The monomer–dimer gas on a three-dimensional net with coordination 4 and 5

The infinite net has sites A, B, C and D in each cell (r₁,r₂,r₃). The bonds are A–B, A–B(0,−1,0), A–D, A–D(0,0,−1), A–D(0,−1,−1), B–C, B–C(0,1,0), B–C(0,0,−1), C–D(−1,0,0) and their translates, where a bare letter means cell 0. Dimers cover bonds, no two sharing a site, with activity z = 1. Bound the pressure p = lim (ln Z)/N per site.

Bounds are rounded outwards (lower ones down, upper ones up). Gaps and percentages come from the printed numbers.

By Heilmann–Lieb the matching polynomial's roots are real, with squares x ≤ 4(5 − 1) = 16. So p is the mean of g(x) = ½ ln(1 + x), whose derivatives alternate in sign. By Godsil, ⟨xᵏ⟩ counts closed walks of length 2k on the tree of self-avoiding paths.

From A or B, the paths of 1, 2, … steps number 5, 17, 59, 206, 716, and the closed walks of 2, 4, … steps 5, 5² + 2×4 + 3×3 = 42, 5³ + 2×5×17 + 2×4² + 3×3² + 59 = 413, then 4399 and 49212.
From C or D, the paths of 1, 2, … steps number 4, 15, 54, 184, 638, and the closed walks of 2, 4, … steps 4, 4² + 3×4 + 3 = 31, 4³ + 2×4×15 + 3×4² + 3² + 54 = 295, then 3098 and 34447.
With two rings of 4 bonds per cell, the mean first departs from that on the tree of all non-reversing paths at k = 4: 7505/2 − 8×2/4 = 7497/2.

For k = 0, 1, …, the moments mₖ = ⟨xᵏ⟩ begin 1, 9/2, 73/2, 354, 7497/2, 83659/2, 483371, 11454137/2. The means of (16 − x)xᵏ begin 23/2, 71/2, 230, 3831/2, 36293/2, 185901.

A Gauss, Radau or Lobatto rule replaces the spectrum by a few weighted nodes with the same moments up to order K, fixing none, one or both ends of x's range as nodes. The others are the roots of a polynomial that is orthogonal under the weight which vanishes at those ends. The rule integrates a Hermite interpolant of g, whose remainder has one sign, so rules with a node at 0 give lower bounds and the others upper bounds.
K = 1: Lobatto gives (23/32) g(0) + (9/32) g(16), so p ≥ 0.398.
   Gauss gives g(9/2), so p ≤ 0.853.
K = 2: Radau gives (65/146) g(0) + (81/146) g(73/9), so p ≥ 0.612.
   Radau gives (529/594) g(71/23) + (65/594) g(16) ≈ 0.627 + 0.155, so p ≤ 0.782.
K = 3: Lobatto gives 0.3763 g(0) + 0.5755 g(460/71) + 0.04822 g(16) ≈ 0 + 0.579 + 0.068, so p ≥ 0.647.
   Gauss, from the roots of 65x² − 759x + 1043, gives 0.6576 g(1.591) + 0.3424 g(10.09) ≈ 0.313 + 0.412, so p ≤ 0.725.
K = 4: Radau, from the roots of 1043x² − 15789x + 46017, gives 0.2833 g(0) + 0.4858 g(3.940) + 0.2309 g(11.20) ≈ 0 + 0.3880 + 0.2888, so p ≥ 0.676.
   Radau, from the roots of 5539x² − 55453x + 60401, gives 0.5884 g(1.244) + 0.3895 g(8.768) + 0.02205 g(16) ≈ 0.238 + 0.444 + 0.031, so p ≤ 0.713.
K = 5: Lobatto, from the roots of 60401x² − 814543x + 2018219, gives 0.2535 g(0) + 0.45869 g(3.2713) + 0.27752 g(10.214) + 0.01030 g(16) ≈ 0 + 0.33299 + 0.33541 + 0.01459, so p ≥ 0.682.
   Gauss, from the roots of 3259x³ − 60757x² + 277161x − 183280, gives 0.4718 g(0.7934) + 0.3634 g(5.964) + 0.1648 g(11.89) ≈ 0.138 + 0.353 + 0.211, so p ≤ 0.702.
K = 6: Radau, from the roots of 366560x³ − 8102351x² + 50378673x − 76586549, gives 0.20703 g(0) + 0.38994 g(2.2540) + 0.28013 g(7.5149) + 0.12290 g(12.335) ≈ 0 + 0.2300 + 0.3000 + 0.1592, so p ≥ 0.6892.
   Radau, from the roots of 4092736x³ − 69562945x² + 280616703x − 156700123, gives 0.4326 g(0.6632) + 0.35787 g(5.1729) + 0.204717 g(11.1606) + 0.004821 g(16) ≈ 0.11004 + 0.32569 + 0.25571 + 0.00683, so p ≤ 0.6983.

Gaps are relative to the last row's midpoint, p ≈ 0.693, and some odd K are skipped.
K | p ≥ | p ≤ | gap/p
6 | 0.6892 | 0.6983 | 1.3%
7 | 0.6906 | 0.6954 | 0.69%
8 | 0.6921 | 0.6947 | 0.38%
10 | 0.69297 | 0.69368 | 0.10%
12 | 0.69319 | 0.69341 | 0.032%
14 | 0.693261 | 0.693324 | 0.0091%
These rules and 14 exact moments took 4 s. The Mayer series begins 9/4 − 73/8 + 59 − 7497/16 ≈ −416.4, with growing terms. Over a range of z, K = 8 gives:
z | p ≥ | p ≤
1/4 | 0.321787 | 0.321814
1/2 | 0.48733 | 0.48769
1 | 0.6921 | 0.6947
2 | 0.928 | 0.940
4 | 1.188 | 1.216
10 | 1.551 | 1.621

The covered share of the sites is ρ = ⟨zx/(1 + zx)⟩. Its derivatives in x alternate too, and the rules without the top node are Padé approximants. These are the first few.
ρ ≤ 9z/(2 + 9z) ≤ 0.8182
ρ ≥ 81z/(18 + 146z) ≥ 0.4939
ρ ≤ (585z + 2086z²)/(130 + 1518z + 2086z²) ≤ 0.7154
ρ ≥ (9387z + 65962z²)/(2086 + 31578z + 92034z²) ≥ 0.5994
ρ ≤ (29331z + 308906z² + 366560z³)/(6518 + 121514z + 554322z² + 366560z³) ≤ 0.6720
K = 14 gives 0.64659 ≤ ρ ≤ 0.64708. The Bethe approximation, which ignores rings, gives p ≈ 0.69293, and that lies 0.048% of p below the lower bound.